Borromean windows of AABB and its parts, in Gaussian wells

Particles move in the three-dimensional continuum at zero total momentum, with H = Σkᵢpᵢ² + gΣxᵢⱼ v(rᵢⱼ), p = −i∇ and v(r) = −exp(−r²). Here k = ħ²/2m is 1 for A and 1/4 for B, and x is 0 for AA, 1 for AB and 0.32 for BB. Like particles are bosons. For AAB, ABB and AABB, numbered as written, bound the critical g above which H has negative spectrum. Which can be bound while none of their parts is?

Bounds are rounded outwards (lower ones down, upper ones up), which can only narrow a proved window. The table's ratios come from the printed bounds, and are also rounded outwards.

Counting nodes at zero energy shows that p² + gv first binds at g₀ ∈ [2.684, 2.6841]. So a pair binds at g₀(kᵢ + kⱼ)/x, which is in [3.355, 3.356] for AB and [4.193, 4.194] for BB.
If the kinetic energy T is at least Σaᵢⱼpᵢⱼ², with each pᵢⱼ conjugate to rᵢⱼ, then H ≥ 0 for g ≤ g₀ min(a/x). The naive shares (kᵢ + kⱼ)/(number of bodies − 1) drop each pair's overall motion, and Hall and Post's (kᵢ + kⱼ)(mᵢ + mⱼ)/Σm do not. Better still, take a simplex with squared edges Dᵢⱼ, put (Dⱼₗ − Dᵢₗ)/2Dᵢⱼ of each spectator's pₗ into pᵢⱼ, match T whenever pᵢ = −pⱼ and the rest vanish, and tune D until a is nearly proportional to x. Shares and their equations are exact rationals, used unrounded, and decimals of a/x are rounded down. In the other direction, a trial state has negative energy above g = ⟨T⟩/⟨−Σxv⟩.

AAB. For AB, the naive a/x = 5/8 gives 1.677, and Hall and Post's 25/24 gives 2.795. Edges D₁₂ = 61 and D₁₃ = 34 give p₁₂ = (p₁ − p₂)/2 and p₁₃ = (p₁ − p₃)/2 − (27/68)p₂. Matching needs
a₁₂ + (3721/2312) a₁₃ = 2
(1/4) a₁₂ + (4673/4624) a₁₃ = 5/4
so T = (29/1875) p₁₂² + (2312/1875) (p₁₃² + p₂₃²). Now a/x ≥ 1.233, and nothing binds up to 3.309. A Gaussian with ⟨r²⟩ ≈ (5.39, 3.00) has ⟨T⟩ ≤ 1.857 and ⟨Σxv⟩ ≤ −0.3849, so its energy is negative from g = 4.825.

ABB. For AB and BB, the naive a/x = (5/8, 25/32) gives 1.677, and Hall and Post's (25/36, 25/18) gives 1.863. Edges D₁₂ = 19 and D₂₃ = 14 give p₁₂ = (p₁ − p₂)/2 − (5/38)p₃ and p₂₃ = (p₂ − p₃)/2. Matching needs
1.3989 a₁₂ + (1/4) a₂₃ ≈ 1.25
0.2715 a₁₂ + a₂₃ ≈ 0.5
so T ≈ 0.8452 (p₁₂² + p₁₃²) + 0.2706 p₂₃². Now a/x ≥ (0.8452, 0.8454), and nothing binds up to 2.268. A Gaussian with ⟨r²⟩ ≈ (3.15, 2.41) has ⟨T⟩ ≤ 1.463 and ⟨Σxv⟩ ≤ −0.4429, so its energy is negative from g = 3.304.

AABB. For AB and BB, the naive a/x = (5/12, 25/48) gives 1.118, and Hall and Post's (5/8, 5/4) gives 1.677. Edges D₁₂ = 42, D₁₃ = 26 and D₃₄ = 15 give p₁₂ = (p₁ − p₂)/2, p₁₃ = (p₁ − p₃)/2 − (4/13)p₂ − (11/52)p₄ and p₃₄ = (p₃ − p₄)/2. Matching needs
a₁₂ + 2.6095 a₁₃ ≈ 2
(1/4) a₁₂ + 1.5525 a₁₃ + (1/4) a₃₄ ≈ 1.25
0.3328 a₁₃ + a₃₄ ≈ 0.5
so T ≈ 0.003622 p₁₂² + 0.7651 (p₁₃² + p₁₄² + p₂₃² + p₂₄²) + 0.2454 p₃₄². Now a/x ≥ (0.7650, 0.7667), and nothing binds up to 2.053. A Gaussian with ⟨r²⟩ ≈ (5.08, 3.18, 1.96) has ⟨T⟩ ≤ 2.453 and ⟨Σxv⟩ ≤ −0.8178, so its energy is negative from g = 3.000.

Sums of correlated Gaussians (their number and time in brackets) give upper bounds. A cluster also has negative spectrum once any part of it does, which gives the better upper bound 3.356 for AAB (from AB). The last column is the critical g relative to the g at which one of the cluster's pairs first binds, so it is at most 1.
cluster | critical g ≥ | ≤, small basis | ≤, large basis | ratio
AAB | 3.309 | 3.365 (8, 0.09 s) | 3.357 (32, 0.8 s) | [0.985, 1.000]
ABB | 2.268 | 2.715 (8, 0.09 s) | 2.704 (32, 0.7 s) | [0.675, 0.806]
AABB | 2.053 | 2.504 (10, 0.2 s) | 2.497 (48, 5.7 s) | [0.611, 0.745]
For AAB no window below the pair's 3.355 is proved. ABB is bound with no bound part for 2.704 < g ≤ 3.355. AABB has negative spectrum before any pair does, but ABB is only excluded up to 2.268, so which of them binds first is undecided.